Lehmann's bounds on three ¹A′ levels of LiH₂³⁺ (triangle with sides R and 3R/2 at 60°, R = 1.25 bohr)

Two electrons move in the continuum around fixed nuclei: Li is a distance R from H(1) and H(2) is 3R/2 from it, at an angle of 60°, where R = 1.25. In atomic units Ĥ = h₁ + h₂ + 1/r₁₂, with h = −∇²/2 − 3/r_Li − 1/r_H(1) − 1/r_H(2). Energies omit the nuclear repulsion, 3/1.25 + 3/1.6536 + 1/1.875 ≈ 4.748. The point group is Cs, with Li at (−0.32, 0.31, 0), H(1) at (−0.32, −0.94, 0) and H(2) at (1.30, 0, 0). In the sector ¹A′ (totally symmetric), the levels are E₀ ≤ E₁ ≤ …, with each multiplet counted once. Enclose the lowest few together.

Energy bounds are rounded outwards (lower ones and ρ down, upper ones up), and certified gaps are rounded up. Heights above E₀ and their percentages come from the printed bounds.

The states of h below −0.58 are counted by the eigenvalues above 1 of its Birman–Schwinger kernel. Expanding that in 1950 Sturmians, with a bound on the rest, shows that eigenvalue number 31 is at most 0.958, so there are only 30: 20×a′ + 10×a″. Gaussian orbitals |i⟩ approximate those, and 11×a′ + 4×a″ more allow for correlation. Bounds on their residuals prove h ≥ Σ eᵢ|i⟩⟨i| − 0.58(1 − P), where P projects on all 45. These are the main ones used below, with their radius about the centre of charge, their mean inverse distance from each kind of centre (which shows where they sit) and their e:

orbital | √⟨r²⟩ | ⟨1/r_Li⟩ | ⟨1/r_H(1)⟩ | ⟨1/r_H(2)⟩ | e
1a′ | 0.710 | 2.98 | 0.83 | 0.62 | −5.926
2a′ | 1.31 | 0.95 | 1.18 | 0.84 | −2.891
3a′ | 1.44 | 0.81 | 0.87 | 0.95 | −2.600
4a′ | 2.0 | 0.85 | 0.52 | 0.43 | −2.002
5a′ | 2.1 | 0.64 | 0.57 | 0.75 | −1.549
6a′ | 2.4 | 0.53 | 0.57 | 0.54 | −1.412
7a′ | 2.4 | 0.53 | 0.54 | 0.47 | −1.319

Without repulsion a configuration has its bare energy, the sum of its e. A state with an electron outside P is only known to lie above −5.926 − 0.58 = −6.506, a ceiling on every bound from these orbitals. Bazley's projection restores part of the repulsion: by Cauchy–Schwarz, 1/r₁₂ is at least the operator that is (Q r₁₂ Q)⁻¹ on a set Q of configurations and 0 elsewhere, so that replacement lowers every level.

Alone in Q, a configuration is lifted by 1/⟨r₁₂⟩, which is less than its true ⟨1/r₁₂⟩, while the others stay at their bare energies. The lowest few are:

sector | configuration | bare | ⟨r₁₂⟩ | bare + 1/⟨r₁₂⟩ | ⟨1/r₁₂⟩
¹A′ | (1a′)² | −5.926 − 5.926 = −11.852 | 0.7345 | −10.49 | 1.86
¹A′ | 1a′ 2a′ | −5.926 − 2.891 = −8.817 | 1.437 | −8.12 | 0.952
¹A′ | 1a′ 3a′ | −5.926 − 2.600 = −8.526 | 1.484 | −7.85 | 0.858
¹A′ | 1a′ 4a′ | −5.926 − 2.002 = −7.928 | 1.699 | −7.34 | 0.821
¹A′ | 1a′ 5a′ | −5.926 − 1.549 = −7.475 | 2.021 | −6.98 | 0.650
¹A′ | 1a′ 6a′ | −5.926 − 1.412 = −7.338 | 2.439 | −6.93 | 0.530
¹A′ | 1a′ 7a′ | −5.926 − 1.319 = −7.245 | 2.388 | −6.83 | 0.524

That projection supplies a ρ ≤ Eₙ. Take the lowest n Ritz functions ψ of K correlated Gaussians, with upper bounds λ and residuals r = (Ĥ − λ)ψ. If their matrix of (Ĥ − x)(Ĥ − ρ) has k negative eigenvalues, then at least k levels lie between x and ρ, so Eₙ₋ₖ > x. That is Lehmann's bound. Even with half its kinetic energy, h is certified to stay above −11. So with T the electrons' kinetic energy and any s > 0, Ĥ + c ≥ (T + s)/2 for c = 22 + s/2. Dividing the product by Ĥ + c gives a weighted bound, in which (ρ + c)μ takes the place of ‖r‖² when x is near λ, for a certified μ ≥ 2⟨r|(T + s)⁻¹|r⟩. For comparison, "one by one" estimates the gap from applying that to single functions from the top down, each taking as its ρ the better of the result for the level above and Bazley's bound on it.

¹A′ has 31·32/2 (a′⊗a′) + 14·15/2 (a″⊗a″) = 601 configurations. With Q made from the lowest orbitals:

orbitals | size of Q | E₀ ≥ | E₁ ≥ | E₂ ≥ | E₃ ≥
1 | 1 | −10.491 | −8.817 | −8.526 | −7.928
2 | 3 | −10.461 | −8.526 | −8.089 | −7.928
3 | 6 | −10.459 | −8.089 | −7.928 | −7.842
4 | 7 | −10.456 | −8.088 | −7.928 | −7.842
6 | 16 | −10.430 | −8.082 | −7.836 | −7.338
9 | 31 | −10.425 | −8.065 | −7.832 | −7.309
13 | 55 | −10.420 | −8.057 | −7.815 | −7.306
30 | 265 | −10.406 | −8.048 | −7.807 | −7.282
37 | 403 | −10.374 | −8.024 | −7.789 | −7.267
45 | 601 | −10.253 | −7.982 | −7.763 | −7.229

Take n = 3, ρ = −7.229, s = 5 and c = 24.5. In brackets is each Ritz value's gap to its weighted lower bound, with both rounded outwards:

K | λ₀ | λ₁ | λ₂ | seconds
12 | −10.080 (1.360) | −7.859 (3.077) | −7.658 (3.048) | 0.7
24 | −10.130 (0.146) | −7.917 (1.314) | −7.712 (1.187) | 1.4
48 | −10.139 (0.036) | −7.938 (0.233) | −7.734 (0.370) | 3.0
96 | −10.1414 (0.0067) | −7.942 (0.045) | −7.739 (0.068) | 8.9
192 | −10.14181 (0.00085) | −7.9431 (0.0062) | −7.7402 (0.0097) | 31
384 | −10.14185 (0.00014) | −7.9432 (0.0012) | −7.7403 (0.0017) | 130

At K = 384, the certified gaps compare with the estimates from the matrix's diagonal alone:

level | ‖r‖²/(ρ − λ) | unweighted gap | μ(ρ + c)/(ρ − λ) | weighted gap | one by one
E₀ | 0.442/2.91285 ≈ 0.15 | 0.16 | 2.11×10⁻⁵·17.271/2.91285 ≈ 0.00013 | 0.00014 | 0.00016
E₁ | 0.597/0.7142 ≈ 0.84 | 1.0 | 4.29×10⁻⁵·17.271/0.7142 ≈ 0.0010 | 0.0012 | 0.0036
E₂ | 0.609/0.5113 ≈ 1.2 | 1.1 | 4.69×10⁻⁵·17.271/0.5113 ≈ 0.0016 | 0.0017 | 0.0016

level | leading configurations (uncertified) | best enclosure | height above E₀
E₀ | (1a′)² 96% | [−10.14199, −10.14185] | —
E₁ | 1a′ 2a′ 88%, 1a′ 3a′ 5% | [−7.9444, −7.9432] | [2.19745, 2.19879] (±0.030%)
E₂ | 1a′ 3a′ 89%, 1a′ 2a′ 5% | [−7.7420, −7.7403] | [2.39985, 2.40169] (±0.038%)